TM gap above band 1 of a square photonic crystal of round rods, with plane group p4mm

Light in the plane of an infinite crystal obeys −∇²E = (2πν)² εE, for the field perpendicular to the plane, where ν is 1 over the vacuum wavelength. The cell is spanned by perpendicular vectors of length 1. With centres in fractional coordinates, ε = 4 in a disc of radius 0.3 centred at (1/2, 1/2); and ε = 1 elsewhere. Bound max ν₁(k) and min ν₂(k) over the Brillouin zone.

Bounds, including that on |k|, are rounded outwards (lower ones down, upper ones up). So are the percentages that bound gap/midgap, which come from the printed bounds on ν.

Wave vectors are listed in the reciprocal basis, so exp(2πi G·r) is periodic for integers G = (h, j), and |G|² = h² + j². The discs fill f = π×0.3² ≈ 0.2827 of the cell. So ε has mean 1.848 and Fourier coefficients 3 × f F S, where F = 2J₁(x)/x at x = 2π|G| × radius, and S is the mean of exp(−2πi G·r) over the centres. These are the first few, with each entry calculated from unrounded values:

G | G² | x | F | S | coefficient
(1, 0) | 1 | 1.88 | 0.617 | −1 | −0.523
(1, 1) | 2 | 2.67 | 0.339 | 1 | 0.288
(2, 0) | 4 | 3.77 | 0.013 | 1 | 0.011
(2, 1) | 5 | 4.21 | −0.068 | −1 | 0.058
(2, 2) | 8 | 5.33 | −0.130 | 1 | −0.110
(3, 0) | 9 | 5.65 | −0.116 | −1 | 0.099
(3, 1) | 10 | 5.96 | −0.095 | 1 | −0.081

Write [g] for a function's matrix in the kept plane waves. Ritz's method, with [ε], gives upper bounds. By Cauchy–Schwarz, multiplication by a positive g is at least the operator that is [1/g]⁻¹ on those waves and 0 on the rest. Apply that to g = c − ε, with a constant c > 4. The omitted waves then decouple and see ε = c. So replacing [ε] by c − [1/g]⁻¹ gives lower bounds, so long as each omitted wave has |k + G|² ≥ cν².

For example, at k = (1/2, 0) keep the two waves with |k + G|² = 0.25, the next having 1.25. The better standing wave puts 0.2827 + 0.1744 of its square in the discs, so ν₁² ≤ 0.25/(0.4571×4 + 0.5429×1), or ν₁ ≤ 0.325. For ν = 0.31, c ≈ 13.01, and the replacement's larger eigenvalue is c − 1/(0.4571×0.11099 + 0.5429×0.083264) ≈ 2.587, at most |k|²/ν² ≈ 2.601. So ν₁ ≥ 0.31 there.

Symmetry and time reversal leave 1/8 of the zone, a triangle with corners Γ = (0, 0), X = (1/2, 0) and M = (1/2, 1/2). There |k| ≤ 0.7072, so c = (least omitted |G| − 0.7072)²/0.71², rounded down, serves up to ν = 0.71. Where a coarse search puts the edges:

waves | next G² | c | ν₁ at M | ν₂ at X | time
13 | 5 | 4.63 | [0.370, 0.393] | [0.389, 0.426] | 5 ms
45 | 16 | 21.5 | [0.39006, 0.39102] | [0.4216, 0.4233] | 8 ms
137 | 45 | 71.4 | [0.39080, 0.39096] | [0.42285, 0.42311] | 36 ms
349 | 113 | 195 | [0.390914, 0.390948] | [0.423029, 0.423084] | 0.3 s

With 349 waves, the symmetry points and corners have:

k | vacuum ν² | ν₁ | ν₂
Γ | 0, 1 (×4) | [0.000, 0.001] | [0.662, 0.663]
X | 1/4 (×2) | [0.314, 0.315] | [0.423, 0.424]
M | 1/2 (×4) | [0.390, 0.391] | [0.537, 0.539]

The quadratic form is convex in k. So on a triangle, the top Ritz value in the centre's lowest state is greatest at a corner, and bounds ν₁ from above. Five triangles give ν₁ ≤ 0.4036:

corners | its ν there
Γ, X, (1/4, 1/4) | 0.0387, 0.3579, 0.2544
(1/4, 1/4), X, (1/2, 1/4) | 0.2725, 0.3321, 0.3671
(1/4, 1/4), (1/2, 1/4), (3/8, 3/8) | 0.2669, 0.3694, 0.3562
(3/8, 3/8), (1/2, 1/4), (1/2, 3/8) | 0.3631, 0.3526, 0.3810
(3/8, 3/8), (1/2, 3/8), M | 0.3672, 0.3799, 0.4036

For ν₂, take the lower-bound form, replace it by its tangent in k at the centre, and add a large penalty, of rank one, on its own lowest state there. The least eigenvalue is then at most ν₂², and concave in k, so it's least at a corner. Five triangles give ν₂ ≥ 0.3823:

corners | its ν there
Γ, (1/4, 0), (1/4, 1/4) | 0.6529, 0.5360, 0.5331
(1/4, 0), (3/8, 1/8), (1/4, 1/4) | 0.5338, 0.4727, 0.5419
(1/4, 0), X, (3/8, 1/8) | 0.5305, 0.3881, 0.4739
(1/4, 1/4), X, (1/2, 1/4) | 0.5263, 0.3823, 0.4442
(1/4, 1/4), (1/2, 1/4), M | 0.5108, 0.4491, 0.4952

Now bisect the worst cell repeatedly, each half keeping its parent's bound if that is better.

triangles | max ν₁ ≤ | min ν₂ ≥ | gap/midgap ≥ | time
1 + 1 | 0.4857 | 0.3538 | not proved | 92 ms
5 + 5 | 0.4036 | 0.3823 | not proved | 0.5 s
20 + 20 | 0.3910 | 0.4221 | 7.6% | 2.2 s
20 + 80 | 0.3910 | 0.4230 | 7.8% | 8.0 s

So 0.3910 < ν < 0.4230 has no TM mode. Conversely ν₁ ≥ 0.390914 at M and ν₂ ≤ 0.423084 at X, which encloses both edges and limits the ratio to 8.0%. Before rounding, the cutoff's uncertainty in those two levels makes up nearly all of the enclosures' combined width. Those two Ritz states hold 94% and 43% of their electric energy where ε = 4.

TE modes fill this gap: band 1 runs from 0 at Γ to above 0.538 at M.

With 145 waves and other sizes:

radius | max ν₁ | min ν₂
0.255 | [0.414, 0.415] | [0.453, 0.454]
0.285 | [0.397, 0.398] | [0.433, 0.434]
0.315 | [0.384, 0.385] | [0.411, 0.413]
0.345 | [0.374, 0.375] | [0.389, 0.391]

Raising ε anywhere lowers every frequency, so 0.398 < ν < 0.411 stays free of TM modes even if each radius errs independently by up to 0.015.